Order of two Bloch levels at k = (0, 0, 1) in a body-centred orthorhombic lattice with space group Ibca

A particle in the infinite continuum has H = −∇² + V, with

V = 2 C₁ − 5 C₂ + 3 C₃
C₁ = cos 2x
C₂ = cos x sin y sin 2z
C₃ = sin x sin 2y cos z

The coordinates are the phases bᵢ·r of the conventional cell's reciprocal basis, so ∇² = ∂x² + 1.5∂y² + 0.5∂z², with energies in units of ħ²b₁²/2m. Reciprocal vectors G = (h, j, l) have integer entries with h + j + l even, and |G|² = h² + 1.5j² + 0.5l².

At Bloch vector k = (0, 0, 1), sector A is even under (x, y, z) → (x + π, −y, z) and (x, y + π, −z), and odd under (−x, y, z + π). Sector B is even under (x + π, −y, z), and odd under (−x, y, z + π) and (x, y + π, −z). Bound their lowest levels, E_A and E_B, and Δ = E_B − E_A.

Bounds are rounded outwards (lower ones down, upper ones up). Percentages, and bounds on Δ for this V, come from the printed numbers.

Term by term V ≥ −(2×1 + 5×1 + 3×1) = −10, and subdividing the cell proves V ≥ v = −5.09.

Sector A has symmetrized waves of kinetic energy 0.5, 3, 4.5, …, of which 15 are needed.

function | kinetic energy t | mean square
f₁ = cos z | 0.5 | 1/2
f₂ = cos x sin y sin z | 3 | 1/8
f₃ = cos 2x cos z | 4.5 | 1/4
f₄ = cos 3z | 4.5 | 1/2
f₅ = cos 2y cos z | 6.5 | 1/4
f₆ = sin x sin 2y | 7 | 1/4
f₇ = cos x sin y sin 3z | 7 | 1/8
f₈ = sin 2x cos y sin 2z | 7.5 | 1/8
f₉ = cos 2x cos 3z | 8.5 | 1/4
f₁₀ = sin x sin 2y cos 2z | 9 | 1/8
f₁₁ = cos 2x cos 2y cos z | 10.5 | 1/8
f₁₂ = cos 2y cos 3z | 10.5 | 1/4
f₁₃ = cos 3x sin y sin z | 11 | 1/8
f₁₄ = cos 2x cos 2y cos 3z | 14.5 | 1/8
f₁₅ = sin 2x cos 3y sin 2z | 19.5 | 1/8

C₁f₁ = f₃
C₂f₁ = (1/2) f₂ + (1/2) f₇
C₃f₁ = (1/2) f₆ + (1/2) f₁₀
Vf₁ = −2.5 f₂ + 2 f₃ + 1.5 f₆ − 2.5 f₇ + 1.5 f₁₀
C₁f₂ = (1/2) f₂ + (1/2) f₁₃
C₂f₂ = (1/8) f₁ + (1/8) f₃ − (1/8) f₄ − (1/8) f₅ − (1/8) f₉ − (1/8) f₁₁ + (1/8) f₁₂ + (1/8) f₁₄
C₃f₂ = (1/8) f₈ − (1/8) f₁₅
Vf₂ = −0.625 f₁ + f₂ − 0.625 f₃ + 0.625 f₄ + 0.625 f₅ + 0.375 f₈ + 0.625 f₉ + 0.625 f₁₁ − 0.625 f₁₂ + f₁₃ − 0.625 f₁₄ − 0.375 f₁₅

So f₁ has energy θ = 0.5, and squared couplings (after normalization) w₂ = 2.5²/4 = 1.5625, w₃ = 2²/2 = 2, w₆ = 1.5²/2 = 1.125, w₇ = 2.5²/4 = 1.5625 and w₁₀ = 1.5²/4 = 0.5625. Orthogonal to f₁ and f₂, H ≥ t + v ≥ 4.5 − 5.09 = −0.59. So E = −1.89 is a lower bound if the Schur complement of H − E on f₁ and f₂ is nonnegative. Each other function lowers that by at most the product of its couplings over t + v − E, which leaves 1/2 × [[a, b], [b, c]], with
a = 2.39 − 2/1.3 − 2.6875/3.8 − 0.5625/5.8 ≥ 0.047
c = 1.4725 − 0.5859375/1.3 − 0.1953125/3.3 − (9/256)/4.3 − 0.1953125/5.3 − (75/256)/7.3 − 0.25/7.8 − (25/256)/11.3 − (9/256)/16.3 ≥ 0.834
|b| = |−0.625 + 0.625/1.3| ≤ 0.145
As a > 0 and ac ≥ b², E_A ≥ −1.89. From above, f₁ + u f₂ has energy (0.5 − 1.25 u + u²)/(1 + 0.25 u²), and u = 0.64 gives E_A ≤ 0.10.

Sector B starts at t = 0.5, 3, 4.5, …, of which 16 are needed.

function | t | mean square
g₁ = sin z | 0.5 | 1/2
g₂ = cos x sin y cos z | 3 | 1/8
g₃ = cos 2x sin z | 4.5 | 1/4
g₄ = sin 3z | 4.5 | 1/2
g₅ = sin 2x cos y | 5.5 | 1/4
g₆ = cos 2y sin z | 6.5 | 1/4
g₇ = cos x sin y cos 3z | 7 | 1/8
g₈ = sin 2x cos y cos 2z | 7.5 | 1/8
g₉ = cos 2x sin 3z | 8.5 | 1/4
g₁₀ = sin x sin 2y sin 2z | 9 | 1/8
g₁₁ = cos 2x cos 2y sin z | 10.5 | 1/8
g₁₂ = cos 2y sin 3z | 10.5 | 1/4
g₁₃ = cos 3x sin y cos z | 11 | 1/8
g₁₄ = cos 2x cos 2y sin 3z | 14.5 | 1/8
g₁₅ = sin 2x cos 3y | 17.5 | 1/4
g₁₆ = sin 2x cos 3y cos 2z | 19.5 | 1/8

C₁g₁ = g₃
C₂g₁ = (1/2) g₂ − (1/2) g₇
C₃g₁ = (1/2) g₁₀
Vg₁ = −2.5 g₂ + 2 g₃ + 2.5 g₇ + 1.5 g₁₀
C₁g₂ = (1/2) g₂ + (1/2) g₁₃
C₂g₂ = (1/8) g₁ + (1/8) g₃ + (1/8) g₄ − (1/8) g₆ + (1/8) g₉ − (1/8) g₁₁ − (1/8) g₁₂ − (1/8) g₁₄
C₃g₂ = (1/8) g₅ + (1/8) g₈ − (1/8) g₁₅ − (1/8) g₁₆
Vg₂ = −0.625 g₁ + g₂ − 0.625 g₃ − 0.625 g₄ + 0.375 g₅ + 0.625 g₆ + 0.375 g₈ − 0.625 g₉ + 0.625 g₁₁ + 0.625 g₁₂ + g₁₃ + 0.625 g₁₄ − 0.375 g₁₅ − 0.375 g₁₆

Here θ = 0.5, and w₂ = 2.5²/4 = 1.5625, w₃ = 2²/2 = 2, w₇ = 2.5²/4 = 1.5625 and w₁₀ = 1.5²/4 = 0.5625. Keeping g₁ and g₂, with E = −1.76 below 4.5 − 5.09:
a = 2.26 − 2/1.17 − 1.5625/3.67 − 0.5625/5.67 ≥ 0.025
c = 1.44 − 0.5859375/1.17 − 0.0703125/2.17 − 0.1953125/3.17 − (9/256)/4.17 − 0.1953125/5.17 − (75/256)/7.17 − 0.25/7.67 − (25/256)/11.17 − 0.0703125/14.17 − (9/256)/16.17 ≥ 0.709
|b| = |−0.625 + 0.625/1.17| ≤ 0.091
As a > 0 and ac ≥ b², E_B ≥ −1.76. From above, g₁ + u g₂ has energy (0.5 − 1.25 u + u²)/(1 + 0.25 u²), and u = 0.64 gives E_B ≤ 0.10.

So far −1.86 ≤ Δ ≤ 1.99, which leaves the order open. Now let P project on a sector's n functions of least kinetic energy, listed above or not. Ritz's upper bound ignores the rest. Schur's lower bound keeps the couplings to them, but lowers V to −5.09 among them. Aronszajn's lowers W = V + 5.09 ≥ 0 to WP(PWP)⁻¹PW, and also bounds the second level, which Temple's inequality needs.

sector | n | Ritz (upper) | Schur | Aronszajn | Temple | (upper − best lower)/splitting | time
A | 1 | 0.50 | −2.91 | −2.41 | no bound | 1494% | 4 ms
A | 4 | −0.18 | −1.16 | −0.99 | −2.80 | 416% | 5 ms
A | 9 | −0.53 | −0.76 | −0.73 | −1.05 | 103% | 5 ms
A | 21 | −0.646 | −0.666 | −0.665 | −0.746 | 9.8% | 6 ms
A | 47 | −0.6595 | −0.6612 | −0.6611 | −0.6729 | 0.82% | 33 ms
A | 104 | −0.6608978 | −0.6609049 | −0.6609048 | −0.6610159 | 0.0036% | 24 ms
A | 229 | −0.66090432 | −0.66090433 | −0.66090434 | −0.66090442 | 5.1×10⁻⁶% | 0.1 s
B | 1 | 0.50 | −2.86 | −2.40 | no bound | 1489% | 4 ms
B | 4 | −0.18 | −0.83 | −0.74 | −4.11 | 288% | 4 ms
B | 9 | −0.32 | −0.59 | −0.54 | −0.83 | 113% | 5 ms
B | 20 | −0.455 | −0.471 | −0.470 | −0.526 | 7.7% | 6 ms
B | 47 | −0.46567 | −0.46624 | −0.46621 | −0.47071 | 0.28% | 10 ms
B | 104 | −0.4661430 | −0.4661451 | −0.4661451 | −0.4661784 | 0.0011% | 22 ms

Hence 0.19475922 ≤ Δ ≤ 0.19476133, and A is lower. Among all the levels at this k (uncertified), E_A is band 1 and E_B is band 3.

First-order perturbation theory gives Δ = 0, missing the splitting. Second order gives 0.5 − 1.5625/2.5 − 2/4 − 2.6875/6.5 − 0.5625/8.5 ≈ −1.105 for A, which is provably too low, by about 228% of |Δ|. For B it gives 0.5 − 1.5625/2.5 − 2/4 − 1.5625/6.5 − 0.5625/8.5 ≈ −0.932, which is provably too low, by about 239% of |Δ|.

By Hellmann–Feynman, ⟨C⟩ is a level's slope in that term's amplitude. Every term has mean 0 in f₁ and g₁. The means in the converged states are uncertified, and the last column is proved.

term | mean in state A | in state B | Δ without the term
C₁ | −0.31 | −0.26 | [0.0778, 0.0779]
C₂ | 0.16 | 0.18 | [0.258, 0.259]
C₃ | −0.20 | −0.07 | [−0.000001, 0.000001]